Ground-state phase diagram of the 3-state Potts model on the lattice of corner-sharing octahedra

The infinite lattice of corner-sharing octahedra consists of the integer points (x, y, z) with exactly one odd coordinate, with metric R² = x² + y² + z². Each site has one of 3 colours s, and H = Σ J δ(sᵢ, sⱼ), counting each pair once, with couplings labelled by symmetry class.

class | R² | example | pairs per site
1 | 2 | (1,0,0) to (0,1,0) | 4
2 | 4 | (0,1,0) to (2,1,0), ends share 2 class-1 neighbours | 2

Bound the ground-state energy per site, E₀, for all real J₁ and J₂.

With spatial averages P = ⟨δ(sᵢ, sⱼ)⟩, the energy per site is E = 4J₁P₁ + 2J₂P₂. An inequality that holds in every state of a small cluster can be averaged over all the cluster's symmetry images. That makes it a linear constraint on these moments in any configuration, periodic or not. Below, a, b, c, … are the values on a cluster's sites, in order, and brackets give the classes of their pairs.

On the right triangle a (1,0,0), b (0,1,0), c (2,1,0) [ab, ac in class 1; bc in 2], weights −1, 1, 1 give ⟨Σ N²⟩ = 3 − 4P₁ + 2P₂ ≥ 1, or L₁ = 1 − 2P₁ + P₂ ≥ 0. Here N is the total weight of the sites of one colour, and 3 integers with a given sum have the least Σ N² when as equal as possible.
On the square a (1,0,0), b (0,1,0), c (2,1,0), d (1,2,0) [ab, ac, bd, cd in 1; ad, bc in 2], unit weights give ⟨Σ N²⟩ = 4 + 8P₁ + 4P₂ ≥ 4+1+1, or L₂ = −1 + 4P₁ + 2P₂ ≥ 0.
On a (1,0,0), b (0,1,0), c (2,1,0), d (1,2,0), e (0,0,1), f (2,0,1), g (0,2,1), k (2,2,1), l (1,0,2), m (0,1,2), o (2,1,2), p (1,2,2), with [ab] for δ(a, b), add these lines, whose means follow the arrows:
  2([ab] + [ac] + [ae] + [af] + [bd] + [be] + [bg] + [cd] + [cf] + [ck] + [dg] + [dk] + [el] + [em] + [fl] + [fo] + [gm] + [gp] + [ko] + [kp] + [lm] + [lo] + [mp] + [op]) → 48P₁
  [ad] + [al] + [bc] + [bm] + [co] + [dp] + [ef] + [eg] + [fk] + [gk] + [lp] + [mo] → 12P₂
Over 3¹² states the least sum is 8, so L₃ = −2 + 12P₁ + 3P₂ ≥ 0.

These, with the obvious P₁ ≥ 0, P₂ ≥ 0 and 1 − P₂ ≥ 0, enclose a polygon with 6 vertices. As E is linear, its least value at a vertex bounds E₀ from below.

vertex | k with Lₖ = 0 | P₁ | P₂ | E
I | 1 | 1 | 1 | 4J₁ + 2J₂
II | – | 0 | 1 | 2J₂
III | 1 | 1/2 | 0 | 2J₁
IV | 2 | 1/4 | 0 | J₁
V | 3 | 0 | 2/3 | 4J₂/3
VI | 2, 3 | 1/12 | 1/3 | (J₁ + 2J₂)/3

Periodic structures realize these:
I: colour 1 everywhere.
II: colour 1 at (0,0,1); colour 2 at (1,0,0); otherwise colour 3, with periods (2,0,0), (0,2,0), (0,0,2) (3-site cell).
III: colour 1 where x − y + z ≡ 1 mod 4; otherwise colour 2 (6-site cell).
IV: colour 1 at (1,0,2), (0,1,2); colour 2 at (1,0,0), (0,0,1); otherwise colour 3, with periods (2,2,0), (2,0,2), (0,2,2) (6-site cell).
V: colour 1 where 2x + z ≡ 1, 3 mod 4; colour 2 for 0; otherwise colour 3 (6-site cell).
VI: colour 1 at (1,2,0), (3,2,0), (0,0,1), (2,1,2), (2,3,2), (0,0,3); colour 2 at (0,1,0), (2,1,0), (0,3,0), (2,3,0), (1,0,2), (3,0,2), (1,2,2), (3,2,2); otherwise colour 3, with periods (4,0,0), (0,4,0), (0,0,4) (24-site cell).

As all 6 are realized, the bound is always exact. A realized vertex is a ground state wherever no adjacent vertex (in brackets) is lower:
I: J₁ ≤ 0 (II), J₁ + J₂ ≤ 0 (III).
II: J₁ ≥ 0 (I), J₂ ≤ 0 (V).
III: J₁ + J₂ ≥ 0 (I), J₁ ≤ 0 (IV).
IV: J₁ ≥ 0 (III), J₂ ≥ J₁ (VI).
V: J₂ ≥ 0 (II), J₁ ≥ 2J₂ (VI).
VI: J₁ ≥ J₂ (IV), 2J₂ ≥ J₁ (V).

The last table starts from the box in which each moment has its own range, and admits the Lₖ by cluster size. It counts the region's vertices and those that a structure realizes. The searches whose results were kept took 0.4 s.

inequalities | vertices | realized | relative area
none | 4 | 2 | 1.47
up to 3 sites | 4 | 3 | 1.10
up to 4 sites | 5 | 4 | 1.01
up to 12 sites | 6 | 6 | 1.00